Onsager's bound for 27 line charges in a round harmonic trap

27 classical line charges (or point vortices) move in a plane: 15 of kind A (charge q = 3, stiffness s = 1) and 12 of kind B (charge q = 1, stiffness s = 2). A pair at distance r has the energy −qq′ ln r, and the trap gives each particle qsρ²/2, where ρ is its distance from the centre. Enclose the lowest energy E₀.

Bounds are rounded outwards (lower ones down, upper ones up). Percentage gaps come from the printed bounds.

Onsager's idea is to smear each charge over a disc of radius a. By Newton's theorem that can only lower the repulsions, and it adds the self-energy q²(1/8 − ½ ln a). The result is a charged fluid, whose energy is convex in its density, so it can't lie below the fluid's equilibrium.

The fluid. A layer that encloses the charge y balances at ρ² = y/s, and adds (y/2)(1 − ln(y/s)) per unit charge, whose integral is y²(3/8 − ¼ ln(y/s)). Stiffer kinds lie inside, with empty gaps between them.
kind | y | ρ | energy
B | 0 to 12 | 0 to 2.449 | −10.50
A | 12 to 57 | 3.464 to 7.55 | −2030.14
The total is −2040.64.

Smearing also raises a particle's trap energy by (1/4)qsa². The two costs are least at a² = q/s, when the disc has the fluid's density, and then total q²(3/8 − ½ ln a). The table uses the unrounded a.
kind | a | cost each | cost in all
A | 1.7321 | 0.90312 | 13.55
B | 0.7071 | 0.54829 | 6.58
Subtracting 20.13 gives E₀ ≥ −2060.77.

The best of 300 numerical descents gives −2060.77 ≤ E₀ ≤ −2056.60. Its particles lie at these ρ:
kind | fluid | crystal | 2a | median distance to the nearest particle of any kind
A | 3.46–7.55 | 3 at 4.32–4.56, 3 at 5.15–5.45, 2 at 5.71–5.73, 7 at 6.34–6.45 | 3.46 | 2.72
B | 0.00–2.45 | 3 at 0.69–0.78, 9 at 1.62–2.03 | 1.41 | 1.28

Overlapping discs account for 12.4% of the gap (uncertified, from unrounded values): 15 AA pairs within 3.46, the closest at 2.62 (12.3%) and 20 BB pairs within 1.41, the closest at 1.24 (0.1%). The rest is the smeared crystal's energy above the fluid's. Relative to Σq² = 147, the gap is 2.8%. Other shapes, each at its best size, do no better:
smearing | lower bound | gap
hollow rings | −2067.9 | 7.7%
Gaussian clouds | −2063.61 | 4.8%
discs of one radius, 1.46 | −2068.0 | 7.8%